Is the CCSD density matrix that of any state? SiCSi with Si1–C at 2.5 Å, (10e, 10o)

The model geometry is linear, with these bond lengths in Å: each Si–C 1.70. From there Si1–C is set to 2.5 Å, the pieces moving rigidly. H is the Coulomb Hamiltonian of 10 electrons in the 10 natural orbitals of a ¹A₁ CASSCF/cc-pVDZ solution, with 12 inner orbitals (8 a₁, 2 b₁, 2 b₂) kept full. This finite model is defined by its integrals in double precision, and its lower bounds say nothing about the continuum.

Orbitals (C2v labels; main atomic weights):
1 (a₁): σ(Si1–C); Si1 3s 79%, Si2 3s 10%
2 (a₁): σ on Si2; Si2 3s 52%, Si2 3p 27%
3 (a₁): σ(Si1–C); Si1 3p 40%, C 2p 39%
4 (b₁), 5 (b₂): π(Si–C); C 2p 50%, Si2 3p 29%
6 (b₁), 7 (b₂): mixed π; Si1 3p 80%, C 2p 12%
8 (a₁): σ*(Si1–C); Si1 3p 58%, C 2p 24%
9 (b₁), 10 (b₂): π*(Si2–C); Si2 3p 62%, C 2p 38%

The determinant Φ with occupations |2222200000⟩ lies at −615.4253 hartree. E is H's lowest singlet eigenvalue, in millihartree (mEh) from there, and −E will be called the correlation energy. Which positivity conditions do the CCSD moments break, and does that take the CCSD energy below E?

Energy bounds are rounded outwards (lower ones down, upper ones up), and the Hartree–Fock, MP2, CCSD and CCSD(T) energies towards E. The bounds' gaps, and the percentages that follow, come from the printed numbers.

⟨H⟩ is linear in the one- and two-electron density matrices (the moments), so its minimum under conditions that every state obeys is a lower bound, here certified in interval arithmetic. The minimizing moments are called the optimum. With annihilators a, occupations n = a†a and their total N, ⟨B†B⟩ ≥ 0 for any linear combination B of monomials aa (D), a†a† (Q) or a†a (G). For aaa (T1) or a†aa (T2), the three-electron terms cancel in ⟨B†B + BB†⟩ ≥ 0. The moments are spin-invariant, and obey the sum rules ⟨X(N − 10)⟩ = ⟨XS_z⟩ = 0 for X = 1 or a†a.

Full CI (4,984 ¹A₁ functions) gives a state Ψ with the leading weights |2222200000⟩ 0.695, |2221111000⟩ 0.060, |2222002000⟩ 0.026, |2220220000⟩ 0.026, |2202200200⟩ 0.014, |2221100011⟩ 0.013. Another singlet lies only about 34 mEh higher, so an optimum may resemble a mixture of states more than Ψ. Ψ proves E ≤ −189.30 and is numerically exact, so a lower bound's gap to that is its own slack. MP2, CCSD (iterated from the CISD amplitudes) and CCSD(T) are floating-point values for the same H, on the restricted Hartree–Fock solution that Φ relaxes to. Its HOMO–LUMO gap is 0.23 hartree. In mEh from Φ, it lies at −3.65, MP2 at −165.99, CCSD at −160.89 and CCSD(T) at −182.61.

The CCSD moments are symmetrized matrix elements between its left (Λ) and right states. They obey the sum rules and give its energy, but since the two states differ, squares need not be positive. Like the optima, they are uncertified. In this selection, n with no arrow counts both spins, and S is an orbital's spin.
rounded mean of | Ψ | CCSD | DQG+T1+T2 | DQG
n₁ | 1.965 | 1.969 | 1.959 | 1.912
n₂ | 1.959 | 1.965 | 1.950 | 1.898
n₃ | 1.900 | 1.915 | 1.884 | 1.848
n₄ | 1.745 | 1.917 | 1.725 | 1.703
n₅ | 1.745 | 1.779 | 1.725 | 1.703
n₆ | 0.217 | 0.045 | 0.237 | 0.296
n₇ | 0.217 | 0.202 | 0.237 | 0.296
n₈ | 0.103 | 0.089 | 0.116 | 0.122
n₉ | 0.074 | 0.073 | 0.083 | 0.112
n₁₀ | 0.074 | 0.047 | 0.083 | 0.112
a†₈↑a†₈↓a₃↓a₃↑ | −0.146 | −0.136 | −0.150 | −0.182
a†₆↑a†₆↓a₄↓a₄↑ | −0.137 | −0.031 | −0.142 | −0.178
a†₉↑a†₉↓a₄↓a₄↑ | −0.093 | −0.134 | −0.093 | −0.126
S₄·S₆ | −0.072 | −0.014 | −0.072 | −0.060
S₃·S₈ | −0.018 | −0.018 | −0.016 | −0.016

An eigenvalue is the least value of a condition's mean square over B with coefficients of norm 1. For the CCSD moments:
condition | eigenvalue | its operator B
D | −0.0057 | 0.72 a₆↓a₆↑ − 0.43 a₉↓a₉↑ − 0.35 a₆↓a₄↑ + 0.35 a₆↑a₄↓ − 0.13 a₄↓a₄↑ + …
Q | −0.0031 | 0.97 a†₄↑a†₄↓ − 0.14 a†₁↑a†₁↓ + 0.13 a†₉↑a†₉↓ + …
G | −0.025 | 0.66 a†₄↑a₆↑ + 0.66 a†₄↓a₆↓ − 0.15 n₆↑ − 0.15 n₆↓ + 0.11 n₄↑ + …
T1 | −0.011 | 0.49 a₆↓a₄↑a₁↑ − 0.49 a₆↑a₄↓a₁↑ − 0.36 a₆↓a₆↑a₁↑ − 0.31 a₆↑a₄↓a₃↑ + 0.29 a₆↓a₄↑a₃↑ + …
T2 | −0.028 | 0.68 a†₆↓a₆↑a₄↓ + 0.43 n₆↑a₄↑ + 0.29 n₆↓a₆↑ − 0.25 n₆↓a₄↑ − 0.17 n₄↓a₆↑ + …

CCSD violates D, for example on orbitals 4, 5 [π(Si–C)] and 6, 7 [mixed π]. Take B₁ = a₇↑a₄↑, B₂ = a₆↑a₅↑ and B₃ = a₇↑a₆↑.
rounded mean of | Ψ | CCSD
B₁†B₁ = n₄↑n₇↑ | 0.0752 | 0.0975
B₂†B₂ = n₅↑n₆↑ | 0.0752 | 0.0196
B₃†B₃ = n₆↑n₇↑ | 0.0287 | 0.0020
B₁†B₂ = a†₄↑a†₇↑a₆↑a₅↑ | −0.0621 | −0.0059
B₁†B₃ = n₇↑a†₄↑a₆↑ | −0.0305 | −0.0087
B₂†B₃ = −n₆↑a†₅↑a₇↑ | 0.0305 | −0.0063
For B = B₁ + 2B₂ + 6B₃, the last column gives ⟨B†B⟩ = 0.0975 + 4×0.0196 + 36×0.0020 − 4×0.0059 − 12×0.0087 − 24×0.0063 = −0.0313, against 1.5268 in Ψ.

CCSD violates Q, for example on orbitals 4 [π(Si–C)] and 9 [π*(Si2–C)]. Take B₁ = a†₉↑a†₉↓ and B₂ = a†₄↑a†₄↓.
rounded mean of | Ψ | CCSD
B₁†B₁ = (1−n₉↑)(1−n₉↓) = 1 − n₉↑ − n₉↓ + n₉↑n₉↓ | 0.9456 | 0.9509
B₂†B₂ = (1−n₄↑)(1−n₄↓) = 1 − n₄↑ − n₄↓ + n₄↑n₄↓ | 0.0615 | 0.0181
B₁†B₂ = a₉↓a₉↑a†₄↑a†₄↓ = a†₄↑a†₄↓a₉↓a₉↑ | −0.0929 | −0.1335
In the last column the cross term's size exceeds the Cauchy–Schwarz limit √(0.9509×0.0181) = 0.1312. For B = B₁ + 7B₂, ⟨B†B⟩ = 0.9509 + 49×0.0181 − 14×0.1335 = −0.0312, against 2.6585 in Ψ.

CCSD violates G, for example on orbitals 3 [σ(Si1–C)], 4 [π(Si–C)], 6 [mixed π] and 8 [σ*(Si1–C)]. Take B₁ = n₃↑, B₂ = a†₃↓a₈↓ and B₃ = a†₄↓a₆↓.
rounded mean of | Ψ | CCSD
B₁†B₁ = n₃↑ | 0.950 | 0.957
B₂†B₂ = (1−n₃↓)n₈↓ = n₈↓ − n₃↓n₈↓ | 0.042 | 0.035
B₃†B₃ = (1−n₄↓)n₆↓ = n₆↓ − n₄↓n₆↓ | 0.096 | 0.009
B₁†B₂ = n₃↑a†₃↓a₈↓ | −0.002 | −0.024
B₁†B₃ = n₃↑a†₄↓a₆↓ | 0.005 | −0.100
B₂†B₃ = a†₈↓a₃↓a†₄↓a₆↓ = −a†₄↓a†₈↓a₆↓a₃↓ | −0.035 | −0.014
For B = B₁ + 2B₂ + 6B₃, the last column gives ⟨B†B⟩ = 0.957 + 4×0.035 + 36×0.009 − 4×0.024 − 12×0.100 − 24×0.014 = −0.211, against 3.786 in Ψ.

CCSD violates T1, for example on orbitals 3 [σ(Si1–C)], 4 [π(Si–C)], 6 [mixed π], 8 [σ*(Si1–C)] and 9 [π*(Si2–C)]. Take B₁ = a₉↑a₈↑a₆↑, B₂ = a₉↑a₆↑a₃↑ and B₃ = a₉↑a₈↑a₄↑ (braces are anticommutators).
rounded mean of | Ψ | CCSD
{B₁†, B₁} = n₆↑n₈↑n₉↑ + (1−n₆↑)(1−n₈↑)(1−n₉↑) = 1 − n₆↑ − n₈↑ − n₉↑ + n₆↑n₈↑ + n₆↑n₉↑ + n₈↑n₉↑ | 0.816 | 0.899
{B₂†, B₂} = n₃↑n₆↑n₉↑ + (1−n₃↑)(1−n₆↑)(1−n₉↑) | 0.037 | 0.038
{B₃†, B₃} = n₄↑n₈↑n₉↑ + (1−n₄↑)(1−n₈↑)(1−n₉↑) | 0.088 | 0.010
{B₁†, B₂} = −[n₆↑n₉↑ − (1−n₆↑)(1−n₉↑)]a†₈↑a₃↑ = (1 − n₆↑ − n₉↑)a†₈↑a₃↑ | 0.000 | −0.015
{B₁†, B₃} = [n₈↑n₉↑ − (1−n₈↑)(1−n₉↑)]a†₆↑a₄↑ = −(1 − n₈↑ − n₉↑)a†₆↑a₄↑ | −0.003 | 0.100
{B₂†, B₃} = [n₉↑ + (1−n₉↑)]a†₃↑a†₆↑a₈↑a₄↑ = a†₃↑a†₆↑a₈↑a₄↑ | 0.035 | 0.014
For B = B₁ + 2B₂ − 6B₃, the last column gives ⟨B†B + BB†⟩ = 0.899 + 4×0.038 + 36×0.010 − 4×0.015 − 12×0.100 − 24×0.014 = −0.185, against 3.328 in Ψ.

CCSD violates T2, for example on orbitals 4, 5 [π(Si–C)], 6 [mixed π] and 9 [π*(Si2–C)]. Take B₁ = a†₅↓a₉↑a₆↑ and B₂ = a†₅↓a₉↑a₄↑.
rounded mean of | Ψ | CCSD
{B₁†, B₁} = (1−n₅↓)n₆↑n₉↑ + n₅↓(1−n₆↑)(1−n₉↑) = n₅↓ − n₅↓n₆↑ − n₅↓n₉↑ + n₆↑n₉↑ | 0.778 | 0.841
{B₂†, B₂} = n₄↑(1−n₅↓)n₉↑ + (1−n₄↑)n₅↓(1−n₉↑) | 0.063 | 0.006
{B₁†, B₂} = [(1−n₅↓)n₉↑ − n₅↓(1−n₉↑)]a†₆↑a₄↑ = −(n₅↓ − n₉↑)a†₆↑a₄↑ | −0.029 | 0.088
In the last column the cross term's size exceeds the Cauchy–Schwarz limit √(0.841×0.006) = 0.071. For B = B₁ − 8B₂, ⟨B†B + BB†⟩ = 0.841 + 64×0.006 − 16×0.088 = −0.183, against 5.274 in Ψ.

The lower bounds L are:
conditions | L | gap over −E | seconds
DQ | −2590.37 | 1268% | 0.3
DQG | −242.91 | 28% | 0.4
DQG+T1 | −217.59 | 15% | 1.0
DQG+T1+T2 | −195.21 | 3.1% | 8.8
Each comes with an identity ⟨H⟩ − L = a sum of squares, which holds for any moments that obey the sum rules. Split by condition, the certificates found give, in mEh:
certificate | moments | D | Q | G | T1 | T2 | rounding | ⟨H⟩ − L
DQ | Ψ | 1236.55 | 1164.51 | – | – | – | 0.01 | 2401.07
DQ | CCSD | 1252.32 | 1177.15 | – | – | – | 0.01 | 2429.48
DQG | Ψ | 8.47 | 11.25 | 33.88 | – | – | 0.01 | 53.61
DQG | CCSD | 8.72 | 12.62 | 60.68 | – | – | 0.00 | 82.02
DQG+T1 | Ψ | 1.61 | 1.61 | 12.57 | 12.50 | – | 0.00 | 28.29
DQG+T1 | CCSD | 1.67 | 2.89 | 36.67 | 15.47 | – | 0.00 | 56.70
DQG+T1+T2 | Ψ | 0.19 | 0.19 | 1.13 | 0.43 | 3.96 | 0.01 | 5.91
DQG+T1+T2 | CCSD | 0.85 | 0.74 | 7.66 | 1.38 | 23.68 | 0.01 | 34.32

CCSD is at least 28.41 mEh above E (about 15% of −E), although no state has its moments. CCSD(T) is at least 6.69 mEh above E (about 3.5% of −E). MP2 is at least 23.31 mEh above E (about 12% of −E).